Frustration among nine commuting Pauli strings on five qubits

Each site has a spin ½ with Pauli matrices X, Y, Z, and a string is a product of these. Using the relations among its commuting terms, find the lowest eigenvalue E₀ of
  (a) H = −Y₁Z₂Z₃ − X₁Y₂Z₄ − Y₂Y₃Z₅ − Z₃Z₄X₅ + Y₁X₂X₃Z₅ − Z₁Z₂Y₃Y₅ − Y₁Z₂Z₄X₅ − Z₁Y₂Y₄Z₅ − Y₂X₃Z₄Y₅
  (b) H = X₁Y₂Z₄ + Z₁Z₂Y₅ − Z₁Y₃Y₄ − Y₁X₄Z₅ + X₂Y₄X₅ − X₁X₂Z₃Y₄ − X₁Z₂X₄X₅ + Y₁X₃Y₄X₅ − X₂X₃X₄Z₅
  (c) H = −X₁X₂Z₃ + 2Z₁Z₂Z₅ + Z₁X₃Y₄ + 2Y₁Y₃Y₅ − Y₂X₃X₅ − 2X₂Y₄Y₅ − 2Z₃X₄Z₅ − 2Y₁X₂Y₃Y₄ − 2X₁X₂X₄Z₅
  (d) H = 2Z₁Z₂Z₃ − X₁X₂X₅ + 2Y₁Y₃Y₅ + 2Z₁Z₄Z₅ − X₂Y₃Z₄ − Y₂X₃Z₅ + Z₂Y₄Y₅ + 3Y₁X₃X₄Z₅ + Y₂Y₃X₄Y₅

(a) Give each string the sign that H favours: g₁ = Y₁Z₂Z₃, g₂ = X₁Y₂Z₄, g₃ = Y₂Y₃Z₅, g₄ = Z₃Z₄X₅, g₅ = −Y₁X₂X₃Z₅, g₆ = Z₁Z₂Y₃Y₅, g₇ = Y₁Z₂Z₄X₅, g₈ = Z₁Y₂Y₄Z₅, g₉ = Y₂X₃Z₄Y₅. With the projectors uₖ = (1 − gₖ)/2,
  H = −9 + 2u₁ + 2u₂ + 2u₃ + 2u₄ + 2u₅ + 2u₆ + 2u₇ + 2u₈ + 2u₉.

Where a product is −1, at least one factor is −1. Among the frustrated products are
  g₃g₄g₉ = (−Y₂X₃Z₄Y₅)(Y₂X₃Z₄Y₅) = −1, so u₃ + u₄ + u₉ ≥ 1
  g₅g₇g₉ = (−Y₂X₃Z₄Y₅)(Y₂X₃Z₄Y₅) = −1, so u₅ + u₇ + u₉ ≥ 1
  g₂g₃g₆g₇ = (X₁Y₃Z₄Z₅)(Z₁Z₂Y₃Y₅)(Y₁Z₂Z₄X₅) = (−Y₁Z₂Z₄X₅)(Y₁Z₂Z₄X₅) = −1, so u₂ + u₃ + u₆ + u₇ ≥ 1
  g₂g₄g₅g₆ = (X₁Y₂Z₃X₅)(−Y₁X₂X₃Z₅)(Z₁Z₂Y₃Y₅) = (−Z₁Z₂Y₃Y₅)(Z₁Z₂Y₃Y₅) = −1, so u₂ + u₄ + u₅ + u₆ ≥ 1
With weights 1, 1, 1 and 1 they add up to 2u₂ + 2u₃ + 2u₄ + 2u₅ + 2u₆ + 2u₇ + 2u₉ ≥ 4. No coefficient exceeds H's, so E₀ ≥ −9 + 4 = −5.

The strings g₁, g₂, g₃, g₄ and g₈ are independent, so some state has g₁ = g₂ = g₃ = g₄ = g₈ = 1. In it
  g₅ = g₁g₃ = 1
  g₆ = −g₁g₂g₃g₄ = −1
  g₇ = g₁g₄ = 1
  g₉ = −g₃g₄ = −1
It pays for g₆ and g₉, and has energy −9 + 2 + 2 = −5. The bounds meet, so E₀ = −5.

(b) Let g₁ = −X₁Y₂Z₄, g₂ = −Z₁Z₂Y₅, g₃ = Z₁Y₃Y₄, g₄ = Y₁X₄Z₅, g₅ = −X₂Y₄X₅, g₆ = X₁X₂Z₃Y₄, g₇ = X₁Z₂X₄X₅, g₈ = −Y₁X₃Y₄X₅, g₉ = X₂X₃X₄Z₅. Then
  H = −9 + 2u₁ + 2u₂ + 2u₃ + 2u₄ + 2u₅ + 2u₆ + 2u₇ + 2u₈ + 2u₉.

Among the frustrated products are
  g₁g₅g₇ = (−X₁Z₂X₄X₅)(X₁Z₂X₄X₅) = −1, so u₁ + u₅ + u₇ ≥ 1
  g₃g₄g₆g₉ = (−X₁Y₃Z₄Z₅)(X₁X₂Z₃Y₄)(X₂X₃X₄Z₅) = (−X₂X₃X₄Z₅)(X₂X₃X₄Z₅) = −1, so u₃ + u₄ + u₆ + u₉ ≥ 1
With weights 2 and 2 they add up to 2u₁ + 2u₃ + 2u₄ + 2u₅ + 2u₆ + 2u₇ + 2u₉ ≥ 4, so E₀ ≥ −9 + 4 = −5.

The strings g₁, g₂, g₃, g₄ and g₆ are independent, so some state has g₁ = g₂ = g₃ = g₄ = 1, g₆ = −1. In it
  g₅ = g₁g₂g₄ = 1
  g₇ = −g₂g₄ = −1
  g₈ = −g₁g₂g₃g₄g₆ = 1
  g₉ = −g₃g₄g₆ = 1
It pays for g₆ and g₇, and has energy −9 + 2 + 2 = −5. The bounds meet, so E₀ = −5.

(c) Let g₁ = X₁X₂Z₃, g₂ = −Z₁Z₂Z₅, g₃ = −Z₁X₃Y₄, g₄ = −Y₁Y₃Y₅, g₅ = Y₂X₃X₅, g₆ = X₂Y₄Y₅, g₇ = Z₃X₄Z₅, g₈ = Y₁X₂Y₃Y₄, g₉ = X₁X₂X₄Z₅. Then
  H = −15 + 2u₁ + 4u₂ + 2u₃ + 4u₄ + 2u₅ + 4u₆ + 4u₇ + 4u₈ + 4u₉.

Among the frustrated products are
  g₁g₃g₈ = (−Y₁X₂Y₃Y₄)(Y₁X₂Y₃Y₄) = −1, so u₁ + u₃ + u₈ ≥ 1
  g₄g₆g₈ = (−Y₁X₂Y₃Y₄)(Y₁X₂Y₃Y₄) = −1, so u₄ + u₆ + u₈ ≥ 1
With weights 2 and 2 they add up to 2u₁ + 2u₃ + 2u₄ + 2u₆ + 4u₈ ≥ 4, so E₀ ≥ −15 + 4 = −11.

The strings g₁, g₂, g₃, g₄ and g₇ are independent, so some state has g₁ = g₂ = g₃ = g₄ = g₇ = 1. In it
  g₅ = g₁g₂g₄ = 1
  g₆ = g₁g₃g₄ = 1
  g₈ = −g₁g₃ = −1
  g₉ = g₁g₇ = 1
It pays for g₈, and has energy −15 + 4 = −11. The bounds meet, so E₀ = −11.

(d) Let g₁ = −Z₁Z₂Z₃, g₂ = X₁X₂X₅, g₃ = −Y₁Y₃Y₅, g₄ = −Z₁Z₄Z₅, g₅ = X₂Y₃Z₄, g₆ = Y₂X₃Z₅, g₇ = −Z₂Y₄Y₅, g₈ = −Y₁X₃X₄Z₅, g₉ = −Y₂Y₃X₄Y₅. Then
  H = −14 + 4u₁ + 2u₂ + 4u₃ + 4u₄ + 2u₅ + 2u₆ + 2u₇ + 6u₈ + 2u₉.

Among the frustrated products are
  g₅g₇g₉ = (Y₂Y₃X₄Y₅)(−Y₂Y₃X₄Y₅) = −1, so u₅ + u₇ + u₉ ≥ 1
  g₁g₂g₃g₆ = (Y₁Y₂Z₃X₅)(−Y₁Y₃Y₅)(Y₂X₃Z₅) = (−Y₂X₃Z₅)(Y₂X₃Z₅) = −1, so u₁ + u₂ + u₃ + u₆ ≥ 1
With weights 2 and 2 they add up to 2u₁ + 2u₂ + 2u₃ + 2u₅ + 2u₆ + 2u₇ + 2u₉ ≥ 4, so E₀ ≥ −14 + 4 = −10.

The strings g₁, g₂, g₃, g₄ and g₇ are independent, so some state has g₁ = g₂ = g₃ = g₄ = g₇ = 1. In it
  g₅ = −g₂g₃g₄ = −1
  g₆ = −g₁g₂g₃ = −1
  g₈ = g₁g₃g₄g₇ = 1
  g₉ = g₂g₃g₄g₇ = 1
It pays for g₅ and g₆, and has energy −14 + 2 + 2 = −10. The bounds meet, so E₀ = −10.